A parabolic quantum dot with Rashba coupling in a magnetic field

An electron in the continuum plane has H = ½π² + 1.125r² + ½(σ_xπ_y − σ_yπ_x) − 0.1σ_z, with π = p + 2(−y, x) for a field B = 4, Pauli matrices σ and ħ = m = e = 1. Enclose E, the second level with J = L_z + σ_z/2 = −5/2.

Bounds, including intermediate ones, are rounded outwards (lower ones down, upper ones up). Relative gaps and percentages come from the printed numbers.

The Fock–Darwin frequencies are Ω = √(2.25 + 4) = 2.5 and Ω ± B/2 = 4.5 and 0.5. With n₊ and n₋ circular quanta, L_z = n₊ − n₋ and the energy is 2.5 + 4.5n₊ + ½n₋ − 0.1σ_z. The coupling raises n₊ while turning ↑ to ↓, with the squared element (0.5·4.5)²(n₊ + 1)/2.5 = 2.025(n₊ + 1), and raises n₋ while turning ↓ to ↑, with 0.025(n₋ + 1). The sector is a chain with energies aᵢ and bonds bᵢ from i to i + 1:
i | n₊, n₋, spin | aᵢ | bᵢ²
0 | 0, 2, ↓ | 3.6 | 0.075
1 | 0, 3, ↑ | 3.9 | 2.025
2 | 1, 3, ↓ | 8.6 | 0.1
3 | 1, 4, ↑ | 8.9 | 4.05
4 | 2, 4, ↓ | 13.6 | 0.125
5 | 2, 5, ↑ | 13.9 | 6.075
6 | 3, 5, ↓ | 18.6 | 0.15

Cutting the chain gives upper bounds. For lower bounds, Cauchy–Schwarz trades each bond b of the tail for shifts −w and −b²/w of its two sites. If the tail then stays above ε, there are at most as many levels below ε as negative pivots dᵢ = aᵢ − ε − bᵢ²/dᵢ₊₁.

Keep 3 sites, with w alternating between 0.022 and 0.42 from b₂ on. Site 3 becomes 8.9 − 0.42 − 0.1/0.022 ≥ 3.93454, and site 4 becomes 13.6 − 0.022 − 4.05/0.42 ≥ 3.93514. Every two sites these rise by 3.9 and 0.18. At ε = 3.81823:
  d₂ = 4.78177 − 0.022 ≈ 4.75977
  d₁ = 0.08177 − 2.025/4.75977 ≈ −0.34367073
  d₀ = −0.21823 + 0.075/0.34367073 ≈ 0.0000021
With one negative pivot, E ≥ 3.81823. The plain cut at ε = 3.81897 has
  d₂ = 4.78103
  d₁ = 0.08103 − 2.025/4.78103 ≈ −0.3425189
  d₀ = −0.21897 + 0.075/0.3425189 ≈ −0.0000040
With two negative pivots, E ≤ 3.81897.

Keep 5 sites, with w alternating between 0.013 and 0.42 from b₄ on. Site 5 becomes 13.9 − 0.42 − 0.125/0.013 ≥ 3.864615384, and site 6 becomes 18.6 − 0.013 − 6.075/0.42 ≥ 4.122714285. Every two sites these rise by 3.1 and 0.18. At ε = 3.818250515:
  d₄ = 9.781749485 − 0.013 ≈ 9.7687495
  d₃ = 5.081749485 − 4.05/9.7687495 ≈ 4.66716213
  d₂ = 4.781749485 − 0.1/4.66716213 ≈ 4.7603231884
  d₁ = 0.081749485 − 2.025/4.7603231884 ≈ −0.34364180039
  d₀ = −0.218250515 + 0.075/0.34364180039 ≈ 0.00000000026
With one negative pivot, E ≥ 3.818250515. The plain cut at ε = 3.818250600 has
  d₄ = 9.7817494
  d₃ = 5.0817494 − 4.05/9.7817494 ≈ 4.667713031
  d₂ = 4.7817494 − 0.1/4.667713031 ≈ 4.76032563223
  d₁ = 0.0817494 − 2.025/4.76032563223 ≈ −0.343641667008
  d₀ = −0.2182506 + 0.075/0.343641667008 ≈ −0.000000000028
With two negative pivots, E ≤ 3.818250600.

In exact arithmetic, with gaps relative to the oscillator energy 2.5:
sites | first w | lower | upper | relative gap | seconds
2 | 0.43 | 3.81 | 4.07 | 0.10 | 0.04
3 | 0.022 | 3.81823 | 3.81897 | 3.0e-4 | 0.04
4 | 0.42 | 3.818249 | 3.818310 | 2.4e-5 | 0.04
5 | 0.013 | 3.818250515 | 3.818250600 | 3.4e-8 | 0.04

The eigenstate's weights on sites 0 to 4 are about 0.5910, 0.3753, 0.0335, 1.5e-4 and 6.5e-6 (uncertified). They give ⟨σ_z⟩ ≈ −0.249. Second-order perturbation theory from site 1 gives 3.9 + 0.075/0.3 − 2.025/4.7 ≈ 3.7191, which is below the best lower bound by 4.0% of 2.5.

The lowest level at six values of J:
J | without the coupling | lower | upper
3/2 | 6.9 | 6.15547 | 6.15548
1/2 | 2.4 | 2.00236 | 2.00237
−1/2 | 2.6 | 2.39094 | 2.39095
−3/2 | 3.1 | 2.82971 | 2.82972
−5/2 | 3.6 | 3.28199 | 3.28200
−7/2 | 4.1 | 3.74148 | 3.74149
Of these, J = 1/2 is the lowest. Any other J has n₊ ≥ 2 or n₋ ≥ 4, so its quanta carry at least 2. Completing squares with a share 0.45 of that energy absorbs the coupling, and leaves at least 2.5 + 0.55·2 + min(−0.1 − 0.45/0.45, 0.1 − 0.05/0.45) ≥ 2.500, so J = 1/2 is the ground state.